Which operators carry a lower bound: 6 electrons in 5 orbitals of cytosine with the three bonds at N1 each 8° out of plane

Cytosine (C₄H₅N₃O, SMILES Nc1cc[nH]c(=O)n1, with its heavy atoms numbered from the left), with the three bonds at N1 each 8° out of plane. Bond lengths in Å: C3–C4 1.36; C2–N8 1.31. We keep 6 electrons in 5 localized RHF/6-31G orbitals, and freeze the other 52. Filled in the mean field: 1 = p(N1), 2 = π(C2–N8), 3 = π(C3–C4). Empty: 4 = π*(C3–C4), 5 = π*(C2–N8).

Let a_p and b_p remove an up and a down electron from orbital p, and E_pq = a_p†a_q + b_p†b_q. Then H = Σ h_pq E_pq + ½ Σ (pq|rs) (E_pq E_rs − δ_qr E_ps) is defined by these rounded integrals, with h_pq = h_qp and (pq|rs) = (qp|rs) = (rs|pq). Any others are set to zero. That can drop small repulsion integrals, apart from their mean field, which we add to h. With that and the rounding, this H is only a model of the active space. Energies are in millihartree.
h11 = −1974, h22 = −1904, h33 = −1732, h44 = −1266, h55 = −1652, h12 = −83, h13 = −68, h14 = 22, h15 = −18, h23 = −110, h24 = 29, h25 = −69, h34 = −125, h35 = −85, h45 = −52
(11|11) = 612, (11|22) = 243, (11|33) = 202, (11|44) = 172, (11|55) = 355, (22|22) = 500, (22|33) = 230, (22|44) = 215, (22|55) = 405, (33|33) = 436, (33|44) = 416, (33|55) = 295, (44|44) = 479, (44|55) = 248, (55|55) = 492
(12|12) = 8, (13|13) = 4, (14|14) = 3, (15|15) = 57, (23|23) = 10, (24|24) = 10, (25|25) = 93, (34|34) = 109, (35|35) = 36, (45|45) = 14
(11|12) = 5, (11|13) = 10, (11|14) = −26, (11|15) = −102, (11|23) = 23, (11|24) = −7, (11|25) = 46, (11|34) = 30, (11|35) = 35, (11|45) = 5, (22|12) = −12, (22|13) = 13, (22|14) = 2, (22|15) = 48, (22|23) = 14, (22|24) = −37, (22|25) = −75, (22|34) = 13, (22|35) = 41, (22|45) = 19, (33|12) = 13, (33|13) = −10, (33|14) = 4, (33|15) = 29, (33|23) = −3, (33|24) = 18, (33|25) = 37, (33|34) = 35, (33|35) = −44, (33|45) = −35, (44|12) = 8, (44|13) = −15, (44|14) = 12, (44|15) = 24, (44|23) = −18, (44|24) = 30, (44|25) = 19, (44|34) = −42, (44|35) = −46, (44|45) = −19, (55|12) = 18, (55|13) = 20, (55|14) = −7, (55|15) = 41, (55|23) = 36, (55|24) = −19, (55|25) = 42, (55|34) = 47, (55|35) = 55
(12|13) = 2, (12|15) = 7, (12|23) = 5, (12|24) = 3, (12|25) = 24, (12|34) = 3, (12|35) = 5, (12|45) = −3, (13|15) = 5, (13|23) = 5, (13|24) = −3, (13|25) = 5, (13|34) = 4, (13|35) = 10, (13|45) = 2, (14|15) = 8, (14|23) = −2, (14|24) = 2, (14|25) = −4, (14|34) = −11, (14|45) = 2, (15|23) = 5, (15|24) = −3, (15|25) = 4, (15|34) = 4, (15|35) = 8, (15|45) = −3, (23|24) = −3, (23|25) = 16, (23|34) = 14, (23|35) = 13, (24|25) = 16, (24|34) = −14, (24|35) = −6, (24|45) = −2, (25|34) = 12, (25|35) = 13, (25|45) = −13, (34|35) = −11, (34|45) = −26, (35|45) = 14

E₀ is the lowest energy of this finite-basis H for 6 electrons with total spin 0. ⟨H⟩ is linear in the moments γ_pq = ⟨E_pq⟩ and Γ(pq|rs) = ⟨E_pq E_rs⟩ − δ_qr γ_ps, the spin-free one- and two-electron reduced density matrices (RDMs). As H is real, we can take the state to be real, with γ_pq = γ_qp and Γ(pq|rs) = Γ(rs|pq) = Γ(qp|sr). Minimizing ⟨H⟩ over all values of the moments that meet a chosen set of necessary conditions is a semidefinite program, and gives a lower bound (the variational 2-RDM method, or bootstrap).

Our operators are the excitations E_pq, the triplet excitations M_pq = √6 b_p†a_q, the singlet pairs S_pq = b_q a_p + b_p a_q, the triplet pairs T_pq = √6 a_q a_p, the hole pairs S† and T†, and c_p = √2 a_p and c†. The square roots only clear fractions. Averaging a state over all directions of its spin leaves γ and Γ unchanged, so we always do so, for trial states too. Then γ and Γ determine the averages of our operators' products. Normal ordering gives
⟨M_pq†M_rs⟩ = 3δ_pr γ_qs − Γ(qp|rs) − 2Γ(qs|rp)
⟨S_pq†S_rs⟩ = Γ(pr|qs) + Γ(ps|qr)
⟨T_pq†T_rs⟩ = Γ(pr|qs) − Γ(ps|qr)
For holes, add 2δ_pq w_rs + 2δ_rs w_pq − δ_ps w_rq − δ_rq w_ps to each Γ(pq|rs), where w = δ − γ.

The N-representability conditions that we impose are:
- Sum rules, two for the number of electrons and one for the total spin: R = Σ γ_pp − 6, R_pq = Σ_r Γ(pq|rr) − 5γ_pq and V_pq = Σ_r Γ(pr|rq) + γ_pq are zero.
- Box bounds: 0 ≤ γ_pp ≤ 2, 0 ≤ Γ(pp|qq) ≤ 4, and any other γ is within ±1 and Γ within ±2.
- ⟨A†A⟩ ≥ 0 for each single operator A above.
- The square O†O has ⟨O†O⟩ ≥ 0 for every real combination O of the operators in a chosen basis, so that their moment matrix ⟨A†B⟩ is positive semidefinite. It has a block for each type of operator, and the constant 1 counts as type E. Complete blocks give the P (S, T), Q (S†, T†) and G (E, M) conditions.

This H is small enough to diagonalize, so we do that first. To make a trial state, we take the main kets of the exact lowest state, and optimize and round their amplitudes. This trial state, which we don't normalize, gives an upper bound. In its kets, pq creates the singlet pair a_p†b_q† + a_q†b_p†, and pp creates a_p†b_p†.
ψ = 500|11 22 33⟩ − 72|11 22 44⟩ − 49|11 33 55⟩ − 22|22 33 55⟩ − 15|11 23 44⟩ − 15|11 33 45⟩ − 13|11 22 34⟩ + 12|11 25 33⟩ − 11|11 22 55⟩ + 8|11 44 55⟩ − 8|13 22 44⟩ − 7|11 22 35⟩ + 7|11 23 55⟩ + 7|11 24 33⟩ − 7|11 33 44⟩ + 6|11 24 35⟩ − 4|11 25 34⟩ − 4|22 33 45⟩ + 3|11 22 45⟩ − 3|11 25 44⟩ + 3|11 34 55⟩ − 3|12 33 45⟩ + 3|13 22 55⟩ + 3|22 44 55⟩
Its energy is U ≈ −7048.159, and its correlation energy, counted from its first ket, is 32. The orbitals hold 2.00, 1.97, 1.95, 0.05 and 0.03 electrons. By the gap we mean U minus the lower bound, and by a gain or loss a rise or fall of the lower bound. We also use E₀ to judge our progress and decide when to stop.

We start with all 111 operators in the basis. The bound is then −7050.298, and the gap is 2.139. Adding the T1 and T2 conditions as well, ⟨O†O + OO†⟩ ≥ 0 for every cubic O, would leave 0.271. The question is which of our operators the bound needs, if we let the gap grow to a limit of about 16. Choices are made before rounding, and ties or very near ties are broken arbitrarily. Gains, losses and computed bounds follow from the rounded gaps, so a very small gain or loss shows as zero. Moments, matrix entries, weights and other diagnostics are each rounded from unrounded values, so they can disagree in the last digits, or show as zero when small. Numbers are computed in floating point unless they are called proved. Proved bounds are rounded outwards, and the windows between them come from the printed numbers, as do percentages. By the minimizer we mean the optimal moments, taken near their analytic centre if they aren't unique.

Leaving aside the smallest blocks:
block | operators | gap without it | gap with no other block
E | 26 | 14.03 | 45.6
M | 25 | 4.16 | 603
S | 15 | 2.945 | 1392
S† | 15 | 6.88 | 1127
T | 10 | 2.139 | 7161
T† | 10 | 2.329 | 7085

The dual solution is a certificate: it writes ⟨H⟩ as the bound plus nonnegative terms, such as weighted squares. A term's slack is its value in ψ, so the slacks add up to the gap and show where the bound, or ψ, falls short. In a tight certificate, an operator's square can therefore have a large weight only if the operator nearly annihilates ψ. A certificate's split into squares isn't unique, so squares that we quote in different places can come from different splits.

These are some of the certificate's main squares:
weight | operator | slack
135 | E44 + 0.91 E33 − 0.47 E34 − 1.9 + … | 0.29
67 | S55 + 0.23 S45 + 0.12 S35 + 0.11 S22 + … | 0.14
60 | S33† + 0.21 S34† − 0.16 S23† + 0.15 S44† + … | 0.10
59 | E34 − 0.61 E35 + 0.16 E24 + 0.15 E43 + … | 0.10
22 | M34 + 0.44 M55 + 0.36 M45 − 0.31 M35 + … | 0.16
The sum E33 + E44 counts the electrons in π(C3–C4) and π*(C3–C4) together, and that number fluctuates much less than its parts: its variance is 0.0081 in ψ, against 0.093 for E44 alone.
To see why S55 and S22 go together, note that S55|11 33 55⟩ = S22|11 22 33⟩. These kets have amplitudes −49 and 500 in ψ, so they cancel in S55 + 0.098 S22. Its square averages to 0.011 in ψ, against 0.049 for S55 alone.
Note that S33†|11 22 44⟩ = S44†|11 22 33⟩. These kets have amplitudes −72 and 500 in ψ, so they cancel in S33† + 0.14 S44†. Its square averages to 0.0024 in ψ, against 0.083 for S33† alone.

Losses from leaving out sum rules instead: the R_pp → 0.000; the other R_pq → 0.000; the spin rules → 0.098; all but R → 0.307.

We first remove the whole of blocks T, c and c†, which leaves a gap of 2.139. We then try removing each operator in turn, and drop E11, E54, E55, M11, S15, T12†, T13†, T14†, T23† and T45†, which add little. That leaves a gap of 2.203. From here we remove one operator at a time. Removing an operator is like adding an infinite ε to its diagonal entry in the moment matrix. As ε grows, the bound falls at the rate Z, the operator's diagonal entry in the certificate's Gram matrix. But Z shrinks as other operators take over, at first over the range r = −Z/(dZ/dε). So Zr is a rough guide to the loss. It is usually too low, and far too low if the others can't take over fully. One extra solve gives Z and r for every operator, from the interior-point solver's Hessian on the central path at a barrier weight of gap/200. The first time, we try every removal by solving again. After that we try the four with the least Zr, five at random, and those that lost least when last tried. We take the one that loses least, and the tables show it with a random sample of the others that we tried.

Next we remove these, with the gap after each: S25 → 2.221; E21 → 2.242; S13 → 2.256; S12 → 2.270; M44 → 2.290; S23 → 2.306; S14 → 2.331; E12 → 2.355; M22 → 2.384.

With 72 operators left, the gap is 2.384. We try 12 removals, and show 5.
operator | Z | r | Zr | loss
E13 | 5.6 | 0.0087 | 0.049 | 0.120
S34 | 47 | 0.0062 | 0.29 | 0.273
S44 | 3.7 | 0.010 | 0.037 | 0.386
S12† | 81 | 0.0032 | 0.26 | 68.6
T34† | 4.1 | 0.0041 | 0.017 | 0.064
We remove T34†, which puts a triplet pair into π(C3–C4) and π*(C3–C4).
The new minimizer has γ44 = 0.054 (0.050 in ψ) and Γ(23|54) = 0.005 (−0.002 in ψ; coefficient 0 in ⟨H⟩). For A = T34†, B = T25† and C = T24†,
⟨A†A⟩ = 6 − 3γ33 − 3γ44 + Γ(33|44) − Γ(34|43) = 0.004
⟨A†B⟩ = Γ(23|54) − Γ(24|53) = 0.0118, ⟨B†B⟩ = 6 − 3γ22 − 3γ55 + Γ(22|55) − Γ(25|52) = 0.013
⟨A†C⟩ = −3γ23 + Γ(23|44) − Γ(24|43) = 0.005, ⟨B†C⟩ = −3γ45 + Γ(22|45) − Γ(24|52) = −0.018, ⟨C†C⟩ = 6 − 3γ22 − 3γ44 + Γ(22|44) − Γ(24|42) = 0.06
So O = A − 0.9B − 0.3C has ⟨O†O⟩ = −0.014, against 0.0091 in ψ.

With 71 operators left, the gap is 2.448. We try 10 removals, and show 7.
operator | Z | r | Zr | loss
E13 | 6.2 | 0.0071 | 0.044 | 0.116
E23 | 3.5 | 0.025 | 0.088 | 0.160
M13 | 3.0 | 0.014 | 0.042 | 0.060
M32 | 2.4 | 0.056 | 0.13 | 0.240
S24 | 3.2 | 0.021 | 0.067 | 0.091
S44 | 3.9 | 0.0084 | 0.033 | 0.354
S14† | 6.0 | 0.0056 | 0.034 | 0.205
We remove M13, which moves an electron from π(C3–C4) to p(N1) and flips its spin.

Next we remove M23, which leaves a gap of 2.556.

With 69 operators left, the gap is 2.556. We try 12 removals, and show 9.
operator | Z | r | Zr | loss
1 | 646 | 0.0042 | 2.7 | 2.32
E41 | 0.076 | 1.4 | 0.11 | 0.180
M12 | 17 | 0.0040 | 0.068 | 0.062
M21 | 3.6 | 0.017 | 0.061 | 0.045
M31 | 0.71 | 0.083 | 0.059 | 0.093
S44 | 5.4 | 0.0084 | 0.045 | 0.438
S45 | 12 | 0.019 | 0.23 | 0.360
S13† | 10 | 0.0055 | 0.055 | 0.398
S14† | 7.0 | 0.0053 | 0.037 | 0.188
We remove M21, which moves an electron from p(N1) to π(C2–N8) and flips its spin.
The new minimizer has Γ(12|12) = 0.0117 (0.0094 in ψ; coefficient 8 in ⟨H⟩). For A = M12, B = M33, C = M21 and D = M34,
⟨A†A⟩ = 3γ22 − 2Γ(11|22) − Γ(12|21) = 0.0164
⟨A†B⟩ = −Γ(12|33) − 2Γ(13|32) = −0.00384, ⟨B†B⟩ = 3γ33 − 3Γ(33|33) = 0.0107
⟨A†C⟩ = −3Γ(12|12) = −0.0352, ⟨B†C⟩ = −Γ(12|33) − 2Γ(13|32) = −0.0038, ⟨C†C⟩ = 3γ11 − 2Γ(11|22) − Γ(12|21) = 0.0894
⟨A†D⟩ = −Γ(12|43) − 2Γ(13|42) = 0.0022, ⟨B†D⟩ = 3γ34 − 3Γ(33|34) = 0.0211, ⟨C†D⟩ = −Γ(12|34) − 2Γ(14|32) = −0.002, ⟨D†D⟩ = 3γ44 − 2Γ(33|44) − Γ(34|43) = 0.14
So O = A + 0.7B + 0.4C − 0.1D has ⟨O†O⟩ = −0.0016, against 0.0044 in ψ.

Next we remove these, with the gap after each: M12 → 2.631; M31 → 2.716.

With 66 operators left, the gap is 2.716. We try 16 removals, and show 7.
operator | Z | r | Zr | loss
E51 | 0.22 | 0.50 | 0.11 | 0.208
M42 | 0.091 | 3.0 | 0.27 | 0.48
S24 | 3.8 | 0.022 | 0.084 | 0.107
S34 | 42 | 0.0061 | 0.26 | 0.29
S44 | 5.8 | 0.0083 | 0.048 | 0.48
S14† | 8.7 | 0.0052 | 0.045 | 24.26
S34† | 27 | 0.0034 | 0.092 | 0.182
We remove S24, which takes a singlet pair from π(C2–N8) and π*(C3–C4).

With 65 operators left, the gap is 2.823. We try 14 removals, and show 6.
operator | Z | r | Zr | loss
E13 | 8.1 | 0.0080 | 0.065 | 2.63
E14 | 13 | 0.014 | 0.18 | 2.34
M14 | 2.8 | 0.016 | 0.045 | 0.110
S34 | 51 | 0.0071 | 0.36 | 0.28
S44 | 3.3 | 0.011 | 0.036 | 0.67
S14† | 10 | 0.0059 | 0.059 | 24.27
We remove M14, which moves an electron from π*(C3–C4) to p(N1) and flips its spin.
The new minimizer has Γ(55|55) = 0.031 (0.025 in ψ) and Γ(14|54) = −0.008 (0.000 in ψ; coefficient 4 in ⟨H⟩). For A = M55, B = M14, C = M45 and D = M52,
⟨A†A⟩ = 3γ55 − 3Γ(55|55) = 0.0090
⟨A†B⟩ = −Γ(14|55) − 2Γ(15|54) = 0.0002, ⟨B†B⟩ = 3γ44 − 2Γ(11|44) − Γ(14|41) = 0.0147
⟨A†C⟩ = −3Γ(45|55) = −0.0117, ⟨B†C⟩ = −3Γ(14|54) = 0.0226, ⟨C†C⟩ = 3γ55 − 2Γ(44|55) − Γ(45|54) = 0.0608
⟨A†D⟩ = 3γ25 − 3Γ(25|55) = 0.145, ⟨B†D⟩ = −Γ(14|25) − 2Γ(15|24) = −0.063, ⟨C†D⟩ = −3Γ(25|45) = 0.003, ⟨D†D⟩ = 3γ22 − 2Γ(22|55) − Γ(25|52) = 5.88
So O = A − 0.8B + 0.5C − 0.03D has ⟨O†O⟩ = −0.0030, against 0.013 in ψ.

With 64 operators left, the gap is 2.933. We try 12 removals, and show 6.
operator | Z | r | Zr | loss
E13 | 8.0 | 0.0074 | 0.059 | 2.68
E31 | 2.5 | 0.040 | 0.10 | 0.16
E44 | 170 | 0.038 | 6.5 | 6.16
M35 | 8.7 | 0.038 | 0.33 | 0.72
M51 | 0.10 | 1.5 | 0.15 | 0.18
T25† | 50 | 0.024 | 1.2 | 0.72
We remove E31, which moves an electron from p(N1) to π(C3–C4).

Next we remove these, with the gap after each: M51 → 3.28; M32 → 3.49.

With 61 operators left, the gap is 3.49. We try 12 removals, and show 8.
operator | Z | r | Zr | loss
E24 | 7.3 | 0.021 | 0.15 | 24.34
E45 | 10 | 0.024 | 0.24 | 0.61
E51 | 0.32 | 0.93 | 0.30 | 0.47
M15 | 5.0 | 0.021 | 0.11 | 0.23
M54 | 1.6 | 0.14 | 0.22 | 1.83
S23† | 19 | 0.013 | 0.25 | 40.5
S34† | 38 | 0.0033 | 0.13 | 0.41
S44† | 0.60 | 0.34 | 0.20 | 0.28
We remove M15, which moves an electron from π*(C2–N8) to p(N1) and flips its spin. That makes the constant matter more: its loss rises from 2.77 to 5.00.
The new minimizer has Γ(15|45) = 0.025 (0.000 in ψ; coefficient −6 in ⟨H⟩) and Γ(44|55) = 0.033 (0.005 in ψ). For A = M15, B = M54 and C = M45,
⟨A†A⟩ = 3γ55 − 2Γ(11|55) − Γ(15|51) = 0.018
⟨A†B⟩ = −3Γ(15|45) = −0.076, ⟨B†B⟩ = 3γ44 − 2Γ(44|55) − Γ(45|54) = 0.12
⟨A†C⟩ = −2Γ(14|55) − Γ(15|54) = −0.019, ⟨B†C⟩ = −3Γ(45|45) = −0.04, ⟨C†C⟩ = 3γ55 − 2Γ(44|55) − Γ(45|54) = 0.05
So O = A + 0.6B + 0.5C has ⟨O†O⟩ = −0.061, against 0.069 in ψ.

Next we remove these, with the gap after each: M24 → 3.94; S34 → 4.12; S35 → 4.26; S45 → 4.44; E32 → 4.67; M41 → 4.91; T15† → 5.29.

With 53 operators left, the gap is 5.29. We try 13 removals, and show 6.
operator | Z | r | Zr | loss
E45 | 15 | 0.056 | 0.84 | 3.61
M33 | 17 | 0.019 | 0.32 | 0.44
S11 | 0.13 | 1.9 | 0.25 | 0.36
S25† | 90 | 0.011 | 1.0 | 77.0
S44† | 0.77 | 0.51 | 0.39 | 0.61
T35† | 3.4 | 0.15 | 0.51 | 0.86
We remove S11, which takes a singlet pair from p(N1).
The new minimizer has Γ(15|15) = −0.130 (−0.09 in ψ; coefficient 57 in ⟨H⟩), Γ(25|25) = −0.219 (−0.193 in ψ; coefficient 93 in ⟨H⟩), Γ(35|35) = −0.084 (−0.04 in ψ; coefficient 36 in ⟨H⟩), Γ(11|11) = 1.99, Γ(12|12) = 0.02, Γ(13|13) = 0.01, Γ(22|22) = 1.96, Γ(23|23) = 0.01, Γ(33|33) = 1.94 and Γ(55|55) = 0.0318. For O = S55 + 0.1 S22 + 0.06 S11 + 0.04 S33,
⟨O†O⟩ = 2Γ(55|55) + 0.02Γ(22|22) + 0.0072Γ(11|11) + 0.0032Γ(33|33) + 0.4Γ(25|25) + 0.24Γ(15|15) + 0.16Γ(35|35) + 0.024Γ(12|12) + 0.016Γ(23|23) + 0.0096Γ(13|13) = 0.1233 (diagonal) − 0.1315 (cross terms) = −0.0082, against 0.0049 in ψ.

Next we remove these, with the gap after each: M33 → 6.12; M53 → 6.68.

With 50 operators left, the gap is 6.68. We try 10 removals, and show 8.
operator | Z | r | Zr | loss
E41 | 0.23 | 1.6 | 0.37 | 0.57
E42 | 0.28 | 1.5 | 0.42 | 0.98
E51 | 0.42 | 1.2 | 0.50 | 0.79
M42 | 0.13 | 3.4 | 0.44 | 0.65
M54 | 4.9 | 0.21 | 1.0 | 2.79
S44† | 0.69 | 0.64 | 0.44 | 0.99
S55† | 2.1 | 2.9 | 6.1 | 15.02
T24† | 6.1 | 0.071 | 0.43 | 0.67
We remove E41, which moves an electron from p(N1) to π*(C3–C4).

Next we remove M42, which leaves a gap of 7.88.

With 48 operators left, the gap is 7.88. We try 9 removals, and show 7.
operator | Z | r | Zr | loss
E25 | 101 | 0.031 | 3.1 | 11.59
E42 | 0.32 | 1.3 | 0.42 | 4.98
M52 | 0.33 | 1.6 | 0.53 | 0.98
S22 | 0.29 | 1.5 | 0.44 | 0.71
S33 | 0.61 | 1.4 | 0.85 | 1.43
S13† | 79 | 0.034 | 2.7 | 53.8
T35† | 4.1 | 0.18 | 0.74 | 1.09
We remove S22, which takes a singlet pair from π(C2–N8).
The new minimizer has Γ(35|35) = −0.120 (−0.04 in ψ; coefficient 36 in ⟨H⟩), Γ(22|22) = 1.96, Γ(23|23) = 0.02, Γ(24|24) = −0.05, Γ(25|25) = −0.232, Γ(33|33) = 1.94, Γ(34|34) = −0.294, Γ(44|44) = 0.054, Γ(45|45) = 0.002 and Γ(55|55) = 0.035. For O = S55 + 0.8 S44 + 0.2 S33 + 0.1 S22,
⟨O†O⟩ = 2Γ(55|55) + 1.28Γ(44|44) + 0.08Γ(33|33) + 0.02Γ(22|22) + 3.2Γ(45|45) + 0.8Γ(35|35) + 0.4Γ(25|25) + 0.64Γ(34|34) + 0.32Γ(24|24) + 0.08Γ(23|23) = 0.334 (diagonal) − 0.385 (cross terms) = −0.051, against 0.025 in ψ.

Next we remove these, with the gap after each: E51 → 9.54; M52 → 10.60; S44 → 11.03; S33 → 11.03; S55 → 11.03; M43 → 11.78; M34 → 12.08.

With 40 operators left, the gap is 12.08. We try 10 removals, and show 7.
operator | Z | r | Zr | loss
E35 | 65 | 0.065 | 4.2 | 15.36
E42 | 0.34 | 1.3 | 0.44 | 4.89
S15† | 53 | 0.15 | 8.0 | 719
S34† | 24 | 0.025 | 0.60 | 10.18
T24† | 6.9 | 0.088 | 0.61 | 1.05
T25† | 54 | 0.060 | 3.2 | 1.91
T35† | 3.6 | 0.19 | 0.68 | 1.23
We remove T24†, which puts a triplet pair into π(C2–N8) and π*(C3–C4).
The new minimizer has γ55 = 0.052 (0.029 in ψ) and γ45 = 0.019 (0.007 in ψ; coefficient −104 in ⟨H⟩). For A = T25† and B = T24†,
⟨A†A⟩ = 6 − 3γ22 − 3γ55 + Γ(22|55) − Γ(25|52) = 0.006
⟨A†B⟩ = −3γ45 + Γ(22|45) − Γ(24|52) = −0.040, ⟨B†B⟩ = 6 − 3γ22 − 3γ44 + Γ(22|44) − Γ(24|42) = 0.06
So O = A + 0.5B has ⟨O†O⟩ = −0.019, against 0.011 in ψ.

Next we remove these, with the gap after each: T25† → 13.99; T35† → 13.99; M25 → 15.78.

Every removal that we try now would take the gap past our limit, so we stop. A check of all the removals shows that the cheapest, of M35, would raise it to 17.52. We end with these 36 operators, for which the bound is −7063.94 and the gap is 15.78:
Complete blocks: S†
Block E: all but E11, E12, E21, E31, E32, E41, E51, E54 and E55
Block M: M35, M45, M54, M55

Losses don't add. Two operators that can stand in for each other lose more together than the sum, and two that need each other lose less. We try a random 40 of the 452 pairs that share an orbital or a block. These are the three that lose most relative to the sum, the two that lose least, and two more at random:
A | B | without A | without B | without both
E15 | E33 | 20.3 | 27.3 | 52.2
E23 | E33 | 23.2 | 27.3 | 150.2
E23 | S13† | 23.2 | 57.7 | 260.0
E24 | E33 | 30.8 | 27.3 | 67.7
E25 | E34 | 45.3 | 59.3 | 84.9
E45 | S24† | 21.8 | 30.7 | 266.3
M45 | M54 | 11.10 | 11.53 | 12.97

The sum-of-squares certificate for the conditions that we chose, rounded to rational numbers and verified in exact arithmetic, proves E₀ ≥ −7063.94. These are some of its main squares:
weight | operator | slack
230 | E44 + 0.69 E33 − 0.35 E35 − 2.02 + … | 3.0
178 | S11† − 0.42 S15† + 0.08 S55† − 0.07 S14† + … | 0.9
152 | E34 + 0.4 E23 − 0.39 E35 − 0.24 E45 + … | 1.6
133 | S22† − 0.37 S25† − 0.19 S24† + 0.15 S23† + … | 1.6
93 | S25† + 0.32 S35† + 0.27 S23† + 0.25 S15† + … | 1.0
53 | E25 − 0.32 E24 − 0.21 E22 + 0.46 + … | 0.5
The sum E33 + E44 counts the electrons in π(C3–C4) and π*(C3–C4) together, and that number fluctuates much less than its parts: its variance is 0.0081 in ψ, against 0.086 for E33 alone.

With the trial state, we have proved −7063.94 ≤ E₀ ≤ −7048.15, a window of 15.79, or 49% of ψ's correlation energy. Our earlier diagonalization gave E₀ ≈ −7048.43, so the lower bound is off by 15.51 and the upper by 0.28.